One electron on the bare nuclei of C₄H₅BO₃ (SMILES OB(O)c1ccco1)

The 13 nuclei of C₄H₅BO₃ are fixed by this idealized Z-matrix, in bohr and degrees:
O1
B2 O1 2.75
O3 B2 2.75 O1 120
C4 B2 2.95 O1 120 O3 180
C5 C4 2.6 B2 126 O1 180
C6 C5 2.6 C4 106 B2 180
C7 C6 2.6 C5 106 C4 0
O8 C7 2.5 C6 110 C5 0
H9 O1 1.85 B2 105 O3 −90
H10 O3 1.85 B2 105 O1 90
H11 C5 2.05 C4 127 B2 0
H12 C6 2.05 C5 127 C4 180
H13 C7 2.05 C6 126 C5 180
One nonrelativistic electron in ℝ³ has H = −½Δ − Σ Zᵢ/rᵢ in atomic units. We enclose the deepest levels of this ion, C₄H₅BO₃⁵⁷⁺.

Bounds are rounded outwards (lower ones down, upper ones up). Percentages come from the printed numbers.

Near a nucleus Z, the other 12 attract by Φ + U₁ + U₂ + …, where the multipole Uₗ has the angular mean square (Mₗrˡ)²/(2l+1), so M₁ is the field. Its 1s level should be near e = −Z²/2 − Φ. Distances are shown rounded, but all sums use them unrounded.
O1: Φ = 5/2.75 + 8/4.76 + 6/4.94 + 6/7.37 + 6/9.04 + 6/8.18 + 8/5.72 + 1/1.85 + 1/5.48 + 1/8.32 + 1/11.1 + 1/9.69 ≈ 9.359, so e ≈ −41.359. The fields, 0.66 from B2, 0.35 from O3, 0.29 from H9, 0.25 from C4 and 8 more, combine to M₁ = 1.56; M₂ = 0.289 and M₃ = 0.153.
O3: Φ = 8/4.76 + 5/2.75 + 6/4.94 + 6/5.86 + 6/8.38 + 6/8.94 + 8/7.24 + 1/5.48 + 1/1.85 + 1/5.52 + 1/10.0 + 1/10.9 ≈ 9.324, so e ≈ −41.324. The fields, 0.66 from B2, 0.35 from O1, 0.29 from H10, 0.25 from C4 and 8 more, combine to M₁ = 1.55; M₂ = 0.291 and M₃ = 0.153.
O8: Φ = 8/5.72 + 5/4.80 + 8/7.24 + 6/2.49 + 6/4.17 + 6/4.18 + 6/2.5 + 1/6.26 + 1/7.89 + 2×1/6.15 + 1/4.02 ≈ 12.087, so e ≈ −44.087. The fields, 0.97 from C4, 0.96 from C7, 0.34 from C5, 0.34 from C6 and 8 more, combine to M₁ = 1.90; M₂ = 0.567 and M₃ = 0.253.

Cutting space into disjoint balls and their exterior, with Neumann conditions, lowers every level. For a nucleus alone in a ball of radius d, the slopes of hydrogen's regular s and p solutions at Zd give floors, in units of Z²: O (d = 0.7) has its first two levels above −0.503×64 and −0.181×64; C (d = 0.7) has no level under −0.522×36; B (d = 0.8) has no level under −0.53×25; H (d = 0.5) has no level under −3.056. In C4's ball the others attract by at most Σ Z/(distance − 0.7) ≈ 2×8/4.24 + 5/2.25 + 6/1.9 + 6/3.45 + 6/3.33 + 8/1.79 + 2×1/4.94 + 1/3.47 + 1/5.45 + 1/5.30, which rounds up to 18.3. The exterior's potential is harmonic, so it is lowest on some ball's surface. For each ball, here are that attraction, the floors under its first two levels, and the floor under the potential on its surface.
ball | others | first | second | surface
O1, O3 | 11.3 | −43.5 | −22.9 | −22.8
B2 | 17.6 | −30.9 | – | −23.9
C4 | 18.3 | −37.1 | – | −26.9
C5 | 15.9 | −34.7 | – | −24.5
C6 | 14.7 | −33.5 | – | −23.3
C7 | 15.5 | −34.3 | – | −24.1
O8 | 15.2 | −47.4 | −26.8 | −26.7
H9 (the worst H) | 14.4 | −17.5 | – | −16.4
So at most 3 levels lie under ρ = −37.1, set by C4's first level, and the ground energy is at least −47.4, against −1682 for the united atom. The balls tried give no ρ a full hartree above the 1s levels of B and C, so those aren't enclosed.

With that count, Temple's lower bound lies about σ²/(−37.1 − e) under the energy of a trial function with variance σ². A plain 1s has σ² ≈ M₁²/Z² + 9M₂²/2Z⁴ + 45M₃²/Z⁶. The factor 1 + Σ Uₗ(1/(lZ²) + r/((l+1)Z)), over l ≤ L, cancels those multipoles and gains about 9M₁²/4Z⁴ + 15M₂²/2Z⁶ + 525M₃²/8Z⁸.
O1: σ² ≈ 1.56²/64 + 0.289²/910 + 0.153²/5825 ≈ 0.038, and with every remainder bounded it is at most 0.039, costing 0.039/4.26 = 0.0092. Polarizing gains 0.0013 + 2.4×10⁻⁶ + 9.2×10⁻⁸, and leaves σ² ≤ 0.00015, 2.0×10⁻⁵, 1.5×10⁻⁵ for L = 1, 2, 3.
O3: σ² ≈ 1.55²/64 + 0.291²/910 + 0.153²/5825 ≈ 0.038, and with every remainder bounded it is at most 0.038, costing 0.038/4.22 = 0.0090. Polarizing gains 0.0013 + 2.4×10⁻⁶ + 9.2×10⁻⁸, and leaves σ² ≤ 0.00015, 1.9×10⁻⁵, 1.4×10⁻⁵ for L = 1, 2, 3.
O8: σ² ≈ 1.90²/64 + 0.567²/910 + 0.253²/5825 ≈ 0.057, and with every remainder bounded it is at most 0.057, costing 0.057/6.99 = 0.0082. Polarizing gains 0.0020 + 9.2×10⁻⁶ + 2.5×10⁻⁷, and leaves σ² ≤ 0.00044, 4.5×10⁻⁵, 3.1×10⁻⁵ for L = 1, 2, 3.

Lehmann's method treats the 3 functions together: if (H−λ)(H−ρ) is negative on the span of m of them, m levels lie between λ and ρ. Terms between sites are bounded by Cauchy–Schwarz. This and Ritz's upper bounds take 0.4 s of interval arithmetic. The table has each level's enclosure without polarization, its widths before rounding as L grows, and the best enclosure.
level | near | L=0 | widths at L=1, 2, 3 | best | width/Φ
1 | O8 | [−44.0949, −44.0867] | 6×10⁻⁵, 6×10⁻⁶, 4×10⁻⁶ | [−44.088709, −44.088704] | 4×10⁻⁵%
2 | O1 | [−41.3683, −41.3591] | 3×10⁻⁵, 4×10⁻⁶, 3×10⁻⁶ | [−41.360548, −41.360544] | 4×10⁻⁵%
3 | O3 | [−41.3332, −41.3241] | 3×10⁻⁵, 4×10⁻⁶, 3×10⁻⁶ | [−41.325516, −41.325512] | 4×10⁻⁵%

The O levels spread over at least 2.76, from O8 up to O3. To more digits O8's e is in [−44.0867095, −44.0867094], so level 1 lies between 0.00199 and 0.00200 below it. The balls' −47.4 was 7.5% too low.